The scattering parameter of the potential e^(−√r)/r in four dimensions, ℓ = 0, bounded by its Born series

In the continuum in four dimensions, H = −∇² + g v(r) (ħ = 1, mass ½), with v(r) = e^(−√r)/r. At zero energy and ℓ = 0 the radial function R approaches 1 − a/r². How tightly do N Born terms confine a at g = 80 and g = −2.2, and what changes with ℓ = 1?

Bounds are rounded outwards (lower ones down, upper ones up), as is the limit on the eigenvalues x, but coefficients in formulas go to the nearest. Percentages, except shares of μ, come from the printed numbers.

In the Born series a = m₀g − m₁g² + m₂g³ − …, each order inserts v and the zero-energy Green function 1/(2 max(r, s)²) once more. Piecewise Taylor polynomials enclose these nested integrals in 0.5 s:

m₀ = ∫ r³ v dr/2 = 120
m₁ ≈ 15.00000, m₂ ≈ 3.821210, m₃ ≈ 1.191361, m₄ ≈ 0.4005125, m₅ ≈ 0.1389823, m₆ ≈ 0.04891857

These are moments of a positive measure μ on the eigenvalues x of the Birman–Schwinger kernel K = √v (−∇²)⁻¹ √v, and a = ∫ g dμ/(1 + gx). Here Tr K = 1 and Tr K² ≈ 0.17766, which exceeds each x², so 0 < x < 1/2.3. For g > −2.3, Jensen's inequality for dμ shows that 120.000g/(1 + 0.125000g) is below a for repulsion and above it for attraction. For x dμ it gives a ≤ 120.000g − 15.0000g²/(1 + 0.254747g). For (1 − 2.3x)dμ, whose mean is (m₁ − 2.3m₂)/(m₀ − 2.3m₁) ≈ 0.0726458, it gives a ≥ 102.652g/(1 + 0.0726458g) + 17.3484g/(1 + 10g/23). With m₀m₂ − m₁² ≈ 233.55, m₀m₃ − m₁m₂ ≈ 85.645 and m₁m₃ − m₂² ≈ 3.2688, the two-point Gauss rule sharpens the first formula to (120.000g + 29.0062g²)/(1 + 0.366718g + 0.0139963g²). Decimals are shown rounded, while these formulas, the Born sums and the bounds use unrounded ones. The tables use such rules for N moments, fixing nodes at the ends of the range as needed (Radau, Lobatto), and gaps are relative to a as found by direct integration.

At g = 80 the series diverges, its radius being below m₀/m₁ ≈ 8.000:
N | Born sum | lower | upper | gap
1 | 9600 | 268 | 9600 | 369%
2 | −86400 | 872 | 6918 | 239%
3 | 1870000 | 1244 | 5110 | 153%
4 | −4.693×10⁷ | 1628 | 4328 | 107%
5 | 1.265×10⁹ | 1780 | 3468 | 67%
6 | −3.517×10¹⁰ | 2142 | 3311 | 46%
7 | 9.907×10¹¹ | 2187 | 2835 | 26%
Direct integration (uncertified) gives 2530, so the upper bound has 67% of the slack at N = 4.

At g = −2.2 the sector has no bound state, since 2.2 < 2.3:
N | Born sum | lower | upper | gap
1 | −264.0 | −6072 | −264 | 1170%
2 | −336.6 | −1934 | −364 | 315%
3 | −377.3 | −1147 | −429 | 144%
4 | −405.2 | −863 | −473 | 78%
5 | −425.8 | −681 | −491.9 | 38%
6 | −441.6 | −564 | −496.82 | 13%
7 | −453.8 | −512 | −497.60 | 2.9%
Direct integration (uncertified) gives −497.71, so the four-term sum misses by 19% and the Gauss rule by 5.0%.

With ℓ = 1, R approaches r − a/r³:
m₀ = ∫ r⁵ v dr/4 = 181440
m₁ ≈ 1063.125, m₂ ≈ 35.56875, m₃ ≈ 2.132595
Now Tr K = 1/2 = 0.5 and Tr K² ≈ 0.023090, so 0 < x < 1/6.5. For g > −6.5, 180110g/(1 + 0.00476669g) + 1329.88g/(1 + 2g/13) ≤ a ≤ 181440g − 1063.13g²/(1 + 0.0334568g). At g = 80 that is 10439071 ≤ a ≤ 12664549, around the integrated 11808960, a gap of 19% instead of 153%. The Gauss rule (181440g + 10836.3g²)/(1 + 0.0655834g + 0.000188242g²) gives a ≥ 11255262. Numerically, the largest x is 1/9.279 instead of 1/2.805, and its share of μ 0.41% instead of 20%.